Testing 15 moments of five fermion modes

The c are fermion operators, and n = c†c. Does any state have these means?
  (a) ⟨n₃⟩ = 0.12, ⟨n₄⟩ = 0.34, ⟨n₅⟩ = 0.36, ⟨n₁n₃⟩ = 0, ⟨n₁n₄⟩ = 0.26, ⟨n₁n₅⟩ = 0.36, ⟨n₂n₃⟩ = 0.04, ⟨n₂n₄⟩ = 0.04, ⟨n₃n₄⟩ = 0.04, ⟨n₄n₅⟩ = 0, ⟨c†₃c₄⟩ = −0.16, ⟨n₂c†₃c₄⟩ = −0.06, ⟨c†₁c†₃c₄c₂⟩ = −0.1, ⟨c†₁c†₃c₅c₂⟩ = 0, ⟨c†₁c†₄c₅c₂⟩ = −0.16
  (b) ⟨n₃⟩ = 0.88, ⟨n₄⟩ = 0.48, ⟨n₅⟩ = 0.7, ⟨n₁n₃⟩ = 0.46, ⟨n₁n₄⟩ = 0.1, ⟨n₁n₅⟩ = 0.02, ⟨n₂n₃⟩ = 0.14, ⟨n₂n₄⟩ = 0.4, ⟨n₃n₄⟩ = 0.38, ⟨n₄n₅⟩ = 0.08, ⟨c†₃c₄⟩ = 0.1, ⟨n₂c†₃c₄⟩ = −0.46, ⟨c†₁c†₃c₄c₂⟩ = −0.12, ⟨c†₁c†₃c₅c₂⟩ = 0.12, ⟨c†₁c†₄c₅c₂⟩ = 0.34
  (c) ⟨n₃⟩ = 0.9, ⟨n₄⟩ = 1, ⟨n₅⟩ = 0.2, ⟨n₁n₃⟩ = 0.9, ⟨n₁n₄⟩ = 0.8, ⟨n₁n₅⟩ = 0.05, ⟨n₂n₃⟩ = 0.05, ⟨n₂n₄⟩ = 0.05, ⟨n₃n₄⟩ = 0.85, ⟨n₄n₅⟩ = 0.1, ⟨c†₃c₄⟩ = −0.15, ⟨n₂c†₃c₄⟩ = 0.05, ⟨c†₁c†₃c₄c₂⟩ = −0.2, ⟨c†₁c†₃c₅c₂⟩ = 0.2, ⟨c†₁c†₄c₅c₂⟩ = 0.2
  (d) ⟨n₃⟩ = 0.46, ⟨n₄⟩ = 0.28, ⟨n₅⟩ = 0.34, ⟨n₁n₃⟩ = 0.02, ⟨n₁n₄⟩ = 0.08, ⟨n₁n₅⟩ = 0.28, ⟨n₂n₃⟩ = 0.18, ⟨n₂n₄⟩ = 0.02, ⟨n₃n₄⟩ = 0.18, ⟨n₄n₅⟩ = 0, ⟨c†₃c₄⟩ = 0.02, ⟨n₂c†₃c₄⟩ = −0.14, ⟨c†₁c†₃c₄c₂⟩ = −0.02, ⟨c†₁c†₃c₅c₂⟩ = −0.06, ⟨c†₁c†₄c₅c₂⟩ = 0.12

(a) For A = x₁·c†₃c₄c₂ + x₂·c†₄c₃c₁ + x₃·n₄c₂ + x₄·c†₅c₄c₁ with real x, every state has ⟨A†A + AA†⟩ = xᵀMx ≥ 0 (the T2 condition). Here Mᵢⱼ is the real part of ⟨Oᵢ†Oⱼ + OⱼOᵢ†⟩, for the operators O in A. The given means are real, so the adjoint of each operator has the same mean:
  M₁₁ = ⟨n₃⟩ − ⟨n₂n₃⟩ + ⟨n₂n₄⟩ − ⟨n₃n₄⟩; M₁₂ = 0; M₁₃ = ⟨c†₃c₄⟩ − ⟨n₂c†₃c₄⟩; M₁₄ = −⟨c†₁c†₃c₅c₂⟩
  M₂₂ = ⟨n₄⟩ + ⟨n₁n₃⟩ − ⟨n₁n₄⟩ − ⟨n₃n₄⟩; M₂₃ = ⟨c†₁c†₃c₄c₂⟩; M₂₄ = 0
  M₃₃ = ⟨n₄⟩; M₃₄ = −⟨c†₁c†₄c₅c₂⟩
  M₄₄ = ⟨n₅⟩ + ⟨n₁n₄⟩ − ⟨n₁n₅⟩ − ⟨n₄n₅⟩
With the given numbers, M = [[0.08, 0, −0.1, 0], [0, 0.04, −0.1, 0], [−0.1, −0.1, 0.34, 0.16], [0, 0, 0.16, 0.26]]. No principal 2 × 2 minor is negative. Completing squares,
  50xᵀMx = (1/2)(2x₂ − 5x₃)² + (1/4)(4x₁ − 5x₃)² + (1/13)(8x₃ + 13x₄)² − (347/52)x₃².

The squared forms are independent, so a negative coefficient makes xᵀMx negative for some x, and no state has these means. For example, A = n₄c₂ + c†₃c₄c₂ + 2c†₄c₃c₁ − c†₅c₄c₁ demands ⟨n₃⟩ + 5⟨n₄⟩ + ⟨n₅⟩ + 2⟨c†₃c₄⟩ + 4⟨n₁n₃⟩ − 3⟨n₁n₄⟩ − ⟨n₁n₅⟩ − ⟨n₂n₃⟩ + ⟨n₂n₄⟩ − 5⟨n₃n₄⟩ − ⟨n₄n₅⟩ − 2⟨n₂c†₃c₄⟩ + 4⟨c†₁c†₃c₄c₂⟩ + 2⟨c†₁c†₃c₅c₂⟩ + 2⟨c†₁c†₄c₅c₂⟩ ≥ 0, but 0.12 + 5·0.34 + 0.36 + 2·(−0.16) − 3·0.26 − 0.36 − 0.04 + 0.04 − 5·0.04 − 2·(−0.06) + 4·(−0.1) + 2·(−0.16) = −0.08.

(b) With the given numbers, M = [[0.76, 0, 0.56, −0.12], [0, 0.46, −0.12, 0], [0.56, −0.12, 0.48, −0.34], [−0.12, 0, −0.34, 0.7]]. Completing squares,
  50xᵀMx = (1/23)(23x₂ − 6x₃)² + (2/19)(19x₁ + 14x₃ − 3x₄)² + (1/12293)(−239x₃ + 647x₄)² − (42313/14881)x₃².

No state has these means: A = −3n₄c₂ + 2c†₃c₄c₂ − c†₄c₃c₁ − c†₅c₄c₁ demands 4⟨n₃⟩ + 10⟨n₄⟩ + ⟨n₅⟩ − 12⟨c†₃c₄⟩ + ⟨n₁n₃⟩ − ⟨n₁n₅⟩ − 4⟨n₂n₃⟩ + 4⟨n₂n₄⟩ − 5⟨n₃n₄⟩ − ⟨n₄n₅⟩ + 12⟨n₂c†₃c₄⟩ + 6⟨c†₁c†₃c₄c₂⟩ + 4⟨c†₁c†₃c₅c₂⟩ − 6⟨c†₁c†₄c₅c₂⟩ ≥ 0, but 4·0.88 + 10·0.48 + 0.7 − 12·0.1 + 0.46 − 0.02 − 4·0.14 + 4·0.4 − 5·0.38 − 0.08 + 12·(−0.46) + 6·(−0.12) + 4·0.12 − 6·0.34 = −0.48.

(c) With the given numbers, M = [[0.05, 0, −0.2, −0.2], [0, 0.25, −0.2, 0], [−0.2, −0.2, 1, −0.2], [−0.2, 0, −0.2, 0.85]]. Completing squares,
  20xᵀMx = (1/5)(5x₂ − 4x₃)² + (x₁ − 4x₃ − 4x₄)² + (4/5)(x₃ − 25x₄)² − 499x₄².

No state has these means: A = n₄c₂ + 3c†₃c₄c₂ + c†₄c₃c₁ + c†₅c₄c₁ demands 9⟨n₃⟩ + 2⟨n₄⟩ + ⟨n₅⟩ + 6⟨c†₃c₄⟩ + ⟨n₁n₃⟩ − ⟨n₁n₅⟩ − 9⟨n₂n₃⟩ + 9⟨n₂n₄⟩ − 10⟨n₃n₄⟩ − ⟨n₄n₅⟩ − 6⟨n₂c†₃c₄⟩ + 2⟨c†₁c†₃c₄c₂⟩ − 6⟨c†₁c†₃c₅c₂⟩ − 2⟨c†₁c†₄c₅c₂⟩ ≥ 0, but 9·0.9 + 2 + 0.2 + 6·(−0.15) + 0.9 − 0.05 − 9·0.05 + 9·0.05 − 10·0.85 − 0.1 − 6·0.05 + 2·(−0.2) − 6·0.2 − 2·0.2 = −0.65.

(d) With the given numbers, M = [[0.12, 0, 0.16, 0.06], [0, 0.04, −0.02, 0], [0.16, −0.02, 0.28, −0.12], [0.06, 0, −0.12, 0.14]]. Completing squares,
  50xᵀMx = (1/2)(2x₂ − x₃)² + (1/6)(6x₁ + 8x₃ + 3x₄)² + (1/22)(−20x₃ + 11x₄)² − (1013/66)x₃².

No state has these means: A = −n₄c₂ + c†₃c₄c₂ − c†₅c₄c₁ demands ⟨n₃⟩ + ⟨n₄⟩ + ⟨n₅⟩ − 2⟨c†₃c₄⟩ + ⟨n₁n₄⟩ − ⟨n₁n₅⟩ − ⟨n₂n₃⟩ + ⟨n₂n₄⟩ − ⟨n₃n₄⟩ − ⟨n₄n₅⟩ + 2⟨n₂c†₃c₄⟩ + 2⟨c†₁c†₃c₅c₂⟩ − 2⟨c†₁c†₄c₅c₂⟩ ≥ 0, but 0.46 + 0.28 + 0.34 − 2·0.02 + 0.08 − 0.28 − 0.18 + 0.02 − 0.18 + 2·(−0.14) + 2·(−0.06) − 2·0.12 = −0.14.